Barta's rule for the spin-1/2 XXZ model on a graph of six sites and eleven bonds

The bonds ⟨ij⟩ are 1–2, 1–3, 1–4, 1–5, 2–4, 2–6, 3–4, 3–5, 3–6, 4–5, 5–6. H = Σ J [SᵢˣSⱼˣ + SᵢʸSⱼʸ + Δ SᵢᶻSⱼᶻ], in the sector whose total Sᶻ is N below its maximum. Does Barta's rule, that E₀ ≥ min Hψ/ψ for positive ψ, apply to the lowest level E₀ of the sector named? Enclose that level.
  (a) N = 2; J = 4; Δ = 1; even under the site swap (1 3)(2 6)(4 5) and even under the site swap (1 5)(2 6)(3 4)
  (b) N = 2; J = 4; Δ = 0; even under the site swap (1 3)(2 6)(4 5) and even under the site swap (1 5)(2 6)(3 4)
  (c) N = 2; J = 4 on 1–3, 1–5, 3–4, 4–5 and 8 elsewhere; Δ = 0; even under the site swap (1 3)(2 6)(4 5) and even under the site swap (1 5)(2 6)(3 4)

Bounds are rounded outwards (lower ones down, upper ones up). Percentages come from the rounded numbers as printed.

(a) The amplitudes (with their weights) are ψ₁ on ↓↓↑↑↑↑ (4), ψ₂ on ↓↑↓↑↑↑ (2), ψ₃ on ↓↑↑↓↑↑ (2), ψ₄ on ↓↑↑↑↓↑ (2), ψ₅ on ↓↑↑↑↑↓ (4), ψ₆ on ↑↓↑↑↑↓ (1). The weight w counts the configurations that share an amplitude, up to a sign. H is symmetric for the squared norm Σ wψ², and ⟨H⟩ = Σ wψ(Hψ)/Σ wψ². Now
  (Hψ)₁ = 3ψ₁ + 2ψ₃ + 6ψ₅
  (Hψ)₂ = −ψ₂ + 4ψ₃ + 4ψ₄ + 4ψ₅
  (Hψ)₃ = 4ψ₁ + 4ψ₂ − ψ₃ + 4ψ₄
  (Hψ)₄ = 4ψ₂ + 4ψ₃ − ψ₄ + 4ψ₅
  (Hψ)₅ = 6ψ₁ + 2ψ₂ + 2ψ₄ − ψ₅ + 2ψ₆
  (Hψ)₆ = 8ψ₅ + 3ψ₆
The rule needs every off-diagonal element of H to be negative or zero. Around ψ₃ → ψ₂ → ψ₄ → ψ₃ the elements are 4, 4, 4. An odd number are positive, and changing the signs of amplitudes keeps the elements' product. So they cannot all be made negative, and the rule does not apply.

For an upper bound, ψ = (−2, −2, 3, −2, 3, −2) has Hψ = (18, 18, −27, 18, −27, 18) and ⟨H⟩ = (−144 − 72 − 162 − 72 − 324 − 36)/(16 + 8 + 18 + 8 + 36 + 4) = −9. Yet (1, 1, 1, 1, 1, 1) goes to (11, 11, 11, 11, 11, 11), from which the rule would give the false E₀ ≥ 11.

Making every off-diagonal element negative can only lower E₀, as replacing ψ by |ψ| shows, and then the rule holds. That matrix maps (5, 11, 10, 11, 8, 5) to (−53, −127, −118, −127, −92, −49), so E₀ ≥ −59/5 = −11.8. Completing squares keeps the signs:
  ⟨ψ|H + 9|ψ⟩ = (4/3)(2ψ₅ + 3ψ₆)² + (4/3)(6ψ₁ + ψ₃ + 3ψ₅)² + 4(2ψ₂ + ψ₃ + ψ₄ + ψ₅)² + (4/3)(ψ₃ + 3ψ₄ + ψ₅)² + (28/3)(ψ₃ − ψ₅)² ≥ 0,
so E₀ ≥ −9. The bounds meet, so E₀ = −9.

(b) Now
  (Hψ)₁ = 2ψ₁ + 2ψ₃ + 6ψ₅
  (Hψ)₂ = 4ψ₃ + 4ψ₄ + 4ψ₅
  (Hψ)₃ = 4ψ₁ + 4ψ₂ + 4ψ₄
  (Hψ)₄ = 4ψ₂ + 4ψ₃ + 4ψ₅
  (Hψ)₅ = 6ψ₁ + 2ψ₂ + 2ψ₄ + 2ψ₅ + 2ψ₆
  (Hψ)₆ = 8ψ₅
Around ψ₃ → ψ₂ → ψ₄ → ψ₃ the elements are 4, 4, 4, so again the rule does not apply.

For an upper bound, ψ = (−6, −5, 8, −5, 7, −7) has Hψ = (46, 40, −64, 40, −56, 56) and ⟨H⟩ = (−1104 − 400 − 1024 − 400 − 1568 − 392)/(144 + 50 + 128 + 50 + 196 + 49) = −4888/617 ≤ −7.9222. Yet (2, 3, 2, 3, 3, 1) goes to (26, 32, 32, 32, 32, 24), from which the rule would give the false E₀ ≥ 32/3.

With its off-diagonal elements made negative, H maps (3, 6, 6, 6, 4, 3) to (−30, −64, −60, −64, −40, −32), so E₀ ≥ −32/3 ≥ −10.6667. Better,
  ⟨ψ|H + 8|ψ⟩ = 8(ψ₅ + ψ₆)² + (8/5)(5ψ₁ + ψ₃ + 3ψ₅)² + 4(2ψ₂ + ψ₃ + ψ₄ + ψ₅)² + (4/3)(ψ₃ + 3ψ₄ + ψ₅)² + (8/255)(17ψ₃ − 19ψ₅)² + (16/17)ψ₅² ≥ 0,
so E₀ ≥ −8.

Hence −8 ≤ E₀ ≤ −7.9222, a gap of 0.98% of the trial energy's depth below the best unsymmetrized configuration (at 0). Numerically (uncertified) E₀ ≈ −7.9239, so the lower bound has 98% of the slack.

(c) Now
  (Hψ)₁ = 4ψ₁ + 4ψ₃ + 8ψ₅
  (Hψ)₂ = 4ψ₃ + 8ψ₄ + 8ψ₅
  (Hψ)₃ = 8ψ₁ + 4ψ₂ + 4ψ₄
  (Hψ)₄ = 8ψ₂ + 4ψ₃ + 8ψ₅
  (Hψ)₅ = 8ψ₁ + 4ψ₂ + 4ψ₄ + 4ψ₅ + 4ψ₆
  (Hψ)₆ = 16ψ₅
Around ψ₃ → ψ₂ → ψ₄ → ψ₃ the elements are 4, 8, 4, so again the rule does not apply.

For an upper bound, ψ = (5, 4, −6, 4, −7, 9) has Hψ = (−60, −48, 72, −48, 80, −112) and ⟨H⟩ = (−1200 − 384 − 864 − 384 − 2240 − 1008)/(100 + 32 + 72 + 32 + 196 + 81) = −320/27 ≤ −11.8518. Yet (2, 3, 2, 3, 3, 1) goes to (40, 56, 40, 56, 56, 48), from which the rule would give the false E₀ ≥ 56/3.

With its off-diagonal elements made negative, H maps (3, 7, 5, 7, 5, 5) to (−48, −116, −80, −116, −80, −80), so E₀ ≥ −116/7 ≥ −16.5715. Better,
  ⟨ψ|H + 12|ψ⟩ = (4/3)(4ψ₅ + 3ψ₆)² + 4(4ψ₁ + ψ₃ + 2ψ₅)² + (8/3)(3ψ₂ + ψ₃ + 2ψ₄ + 2ψ₅)² + (8/15)(ψ₃ + 5ψ₄ + 2ψ₅)² + (12/35)(7ψ₃ − 6ψ₅)² + (32/21)ψ₅² ≥ 0,
so E₀ ≥ −12.

Hence −12 ≤ E₀ ≤ −11.8518, a gap of 1.3% of the trial energy's depth below the best unsymmetrized configuration (at 0). Numerically E₀ ≈ −11.8578, so the lower bound has 96% of the slack.